A spin-6 Bose gas with collision energies 6, 3, 2, 6, 6, 0, 5: bounds for all particle numbers

N bosons of spin f = 6 share one spatial mode, so each has 13 states. With n_F the number of pairs of total spin F = 0, 2, 4, 6, 8, 10, 12,
H = 6 n₀ + 3 n₂ + 2 n₄ + 6 n₆ + 6 n₈ + 5 n₁₂.
Bound the ground-state energy E_N for every N, and the energy per pair e = lim 2E_N/N².

Bounds are rounded outwards (lower ones down, upper ones up), and the certificate's constant and x_F terms down. Gaps and percentages come from the printed numbers.

The energy per pair is linear in the fractions x_F of pairs with each F, and any condensate bounds it from above. In one Zeeman state the x_F are squared Clebsch–Gordan coefficients, and the energies are about 5 for |6⟩, 2.609 for |5⟩, 4.080 for |4⟩, 4.441 for |3⟩, 3.795 for |2⟩, 3.774 for |1⟩ and 3.990 for |0⟩. The lowest has x = (0, 0, 0, 0, 0, 11/23, 12/23) and the energy 60/23. Among all superpositions of two Zeeman states, the following have the two lowest interior minima. The state √p |6⟩ + √(1 − p) |2⟩ has at most 5 p² + 3.79451 (1 − p)² + (8922/3059) p(1 − p), which is at most 2.866 at p = 0.397. The state √p |6⟩ + √(1 − p) |3⟩ has at most 5 p² + 4.44106 (1 − p)² + (50/23) p(1 − p), which is at most 2.893 at p = 0.462. A search over all 13 amplitudes finds nothing below the best of these, so e ≤ 2.609, with x ≈ (0, 0, 0, 0, 0, 0.478, 0.522).

For k = 1, …, 12, the rank-k multipole's square, N + 2 Σ R_k(F) n_F with the 6j symbol R_k(F) = 13{6 6 F; 6 6 k}, isn't negative. So G_k = Σ R_k(F) x_F ≥ −1/(N − 1), which tends to 0. Minimizing over the x_F under such conditions bounds e from below. Start from e ≥ 0 at x₁₀ = 1, and each time impose the violated one that gains most. Only the closest runners-up are named, and bounds come from the unrounded minima.
1. G₃ = (−308 x₀ − 184 x₂ + 19 x₄ + 140 x₆ + 58 x₈ − 132 x₁₀ + 121 x₁₂)/308 is −3/7 there. Imposing G₃ ≥ 0 gives e ≥ 1.748, at x₄ = 132/151 and x₁₀ = 19/151. In its place, G₂ (which was −0.36) would give 0.933 and G₄ (which was −0.034) would give 0.195.
2. G₉ = (−9044 x₀ + 4522 x₂ − 3192 x₄ + 1505 x₆ + 2762 x₈ + 349 x₁₀ + 4 x₁₂)/9044 is −0.304 there. Imposing G₉ ≥ 0 gives e ≥ 2.558, at x₄ ≈ 0.051, x₁₀ ≈ 0.458 and x₁₂ ≈ 0.491. In its place, G₄ (which was −0.33) would give 2.418, G₁ (which was −0.63) would give 2.189 and G₆ (which was −0.18) would give 2.119.
All 12 now hold. As Σ x_F = 1,
6 x₀ + 3 x₂ + 2 x₄ + 6 x₆ + 6 x₈ + 5 x₁₂ ≥ 2.5583 + 6.21 G₃ + 2.67 G₉ + 12.3217 x₀ + 2.8165 x₂ + 0.1746 x₆ + 1.4568 x₈,
so for every N, 2.5583 N(N − 1) − 8.88 N ≤ 2E_N ≤ (60/23) N(N − 1). This certificate is rounded.

Unrounded, the best condensate has, for k ≤ 8, G₁ ≈ 0.60, G₂ ≈ 0.16, G₃ = 0, G₄ ≈ 0.092, G₅ ≈ 0.21, G₆ ≈ 0.21, G₇ ≈ 0.14, G₈ ≈ 0.061. With its energy rounded up to 2.609, the excess of 0.0507 over 2.5583 comes from the certificate's terms (multiplier times value in the unrounded state), led by 2.67·0.0187 for G₉ (98%). The other 2% is rounding.

Any q of the bosons have at least the q-particle ground energy, so that energy per pair also bounds e. It can be taken for the plain H, or after subtracting the best multiples of the G_k.
q | levels | e ≥, plain | e ≥, with G_k | gap | time
2 | 7 | 0.000 | 2.558 | 4.4% | 1 ms
3 | 25 | 1.304 | 2.567 | 3.6% | 70 ms
4 | 86 | 1.739 | 2.575 | 2.9% | 0.2 s
6 | 676 | 2.086 | 2.599 | 0.85% | 1 s
Gaps are shares of 344/91 − 2.609, the gain over the mean pair energy. So 2.599 ≤ e ≤ 2.609, with the lower bound from the row q = 6, whose own certificate isn't printed. With the energy capped at that upper bound, the linear program proves that the optimal condensate has x₀ ≤ 0.005 and a spin per boson, √(42 G₁), of 3.51 to 5.01.

At finite N, the bounds on E_N are:
N | ≥ (same certificate) | ≥ (linear program at this N) | ≤ (diagonalization) | ≤ (condensate)
4 | −2.5 | 2.3 | 10.5 | 15.7
5 | 3.3 | 7.2 | 19.6 | 26.1
6 | 11.7 | 13.9 | 31.4 | 39.2
8 | 36.1 | 37.5 | 62.7 | 73.1
9 | 52.1 | 53.1 | 82.2 | 94.0